The electron repulsion of fluorosilane from energy bounds alone

Fluorosilane, H₃SiF, has Si–F in that order along the threefold axis z, and one H in the yz plane. It has Si–H = 1.49 Å, Si–F = 1.63 Å and ∠HSiF = 109°. Ĥ is the Coulomb Hamiltonian of 14 electrons (12 more are frozen) in 9 orbitals: 5a₁² 6a₁² 2e⁴ 7a₁² 3e⁴ of Hartree–Fock (RHF) in cc-pVDZ, and the lowest 2 of the 4 virtual combinations closest to the STO-3G space. Its rounded integrals define a finite-basis problem, not the continuum one. Energies are in mEh, with totals counted from E(RHF) = −390.162 Eh. The Fock levels are 5a₁ −1577 (90% on F), 6a₁ −769 (43% on F), 2e −655 (89% on F), 7a₁ −632 (44% on F), 3e −490 (64% on H), 8a₁ 379 (66% on Si) and 9a₁ 433 (61% on Si). Percentages are uncertified weights of orbitals on sets of like atoms and, below, of vectors in excitations i → a of the RHF determinant (only the largest are listed).

ψ is the lowest of 302 ¹A′ states (in Cs), and A is the electron repulsion, Σ1/r_ij over pairs of the 14 active electrons (in Eh). Operators are projected on these states. Enclose ⟨A⟩ in ψ from the concavity of the lowest energy of Ĥ + λA, using a sharp floor under the second level and these trial states, found anew at each λ in fixed orbitals: Ritz vectors in the Hartree–Fock determinant's Krylov spaces. Bounds are rounded outwards. Widths are taken from the printed bounds; other table entries, intermediate steps and diagnostics use unrounded values.

As exceptions, the worked example's bounds on ⟨A⟩, its δ, each λ* and ratios quoted in the text come from the printed numbers. The Ritz bound U is rounded up, and Temple's L down.

The RHF value is 37.4. A's spectrum lies between A₋ = 30.1 and A₊ = 42.2. With ψ as a trial state, the lowest ¹A′ level of Ĥ + λ(A − 37.4) obeys E₀(λ) ≤ E₀(0) + λ(⟨A⟩ − 37.4). So ⟨A⟩ is enclosed by a Ritz bound U ≥ E₀(0) and Temple's L = E − σ²/(β − E) ≤ E₀(±λ), where E and σ are a trial state's mean energy and spread. β is the second level (at λ = 0, 55% 3e → 8a₁) rounded down, and is proved by an untimed Cholesky factorization after lifting the lowest state. λ is in mEh per Eh.

Krylov 4 (4 functions) has U = −17.159. At λ = 10, L = −18.6922 − 15.653²/(510 + 18.6922) ≈ −19.156, so ⟨A⟩ ≥ 37.4 + (−19.156 + 17.159)/10 ≈ 37.20. At λ = −10, L = −16.1829 − 10.937²/(514 + 16.1829) ≈ −16.409, so ⟨A⟩ ≤ 37.4 + (−17.159 + 16.409)/10 ≈ 37.33.
λ | E | σ | β | L | ⟨A⟩
−50 | −17.744 | 24.3 | 470 | −18.955 | ≤ 37.44
−20 | −15.747 | 12.4 | 508 | −16.043 | ≤ 37.35
−10 | −16.183 | 10.9 | 514 | −16.409 | ≤ 37.33
−5 | −16.603 | 11.3 | 515 | −16.843 | ≤ 37.34
−2 | −16.920 | 11.8 | 515 | −17.183 | ≤ 37.42
0 | −17.160 | 12.3 | 514 | −17.444 | –
2 | −17.421 | 12.8 | 514 | −17.732 | ≥ 37.11
5 | −17.855 | 13.8 | 513 | −18.215 | ≥ 37.18
10 | −18.692 | 15.7 | 510 | −19.156 | ≥ 37.20
20 | −20.803 | 19.7 | 503 | −21.542 | ≥ 37.18
50 | −30.731 | 29.7 | 469 | −32.493 | ≥ 37.09

Summed over excited states, the uncertified curvature −E₀″(0) is χ = 2×1.28²/698 (89% 7a₁ → 8a₁) + 2×0.641²/1490 (44% 5a₁ → 8a₁) + 2×0.419²/1563 (36% 6a₁ 7a₁ → 8a₁ 9a₁) + 2×0.419²/1573 (37% 6a₁ 7a₁ → 8a₁ 9a₁) + … ≈ 0.00586. If the uncertainty δ = U − L(0) = 0.285 and χ stayed constant, ±λ would give a width of 2δ/λ + χλ, which is least, 0.12, at λ* = √(0.570/0.00586) ≈ 9.9. Of the actual 0.13, rounding aside, about 47% comes from curvature, 40% from the errors of L and the rest from the error of U. Upper bounds E cannot replace L: doing so at λ = ±0.5 would claim [37.2735, 37.2763], and miss the true 37.2712.

For each trial space, trying round λ in a range set by λ*, the excitation gap and A's spread, and with the width in units of 0.0805, the distance from RHF's 37.3517 to the uncertified true 37.2712:
trial | dimension | ms each | δ | λ* | best λ tried | lower | upper | width
RHF | 1 | <0.1 | 60 | 140 | ±100 | 35.7 | 38.7 | 37
Krylov 2 | 2 | 0.2 | 6.8 | 48 | ±50 | 36.90 | 37.60 | 8.7
Krylov 4 | 4 | 0.4 | 0.28 | 9.9 | ±10 | 37.20 | 37.33 | 1.6
Krylov 6 | 6 | 0.5 | 0.019 | 2.5 | ±2 | 37.255 | 37.286 | 0.39
Krylov 8 | 8 | 0.6 | 0.0022 | 0.87 | ±1 | 37.265 | 37.277 | 0.15

From Krylov 4 to Krylov 8, δ shrinks 130-fold and the width 11-fold. The RHF value, 37.3517, is first excluded by Krylov 4, and Krylov 8 proves that correlation in this space lowers ⟨A⟩ by 0.074 to 0.087 Eh.

Varying Si–F, with new orbitals but λ kept near its best value above, Krylov 8 gives:
Si–F | RHF value | β − U | δ | λ | lower | upper
1.63 Å | 37.352 | 531 | 0.0022 | ±1 | 37.265 | 37.277
1.90 Å | 36.181 | 375 | 0.0099 | ±2 | 36.016 | 36.043
2.20 Å | 35.111 | 245 | 0.046 | ±2 | 34.803 | 34.873
2.60 Å | 33.963 | 146 | 0.36 | ±5 | 33.35 | 33.59

So ⟨A⟩ falls at each step from 1.63 Å to 2.60 Å.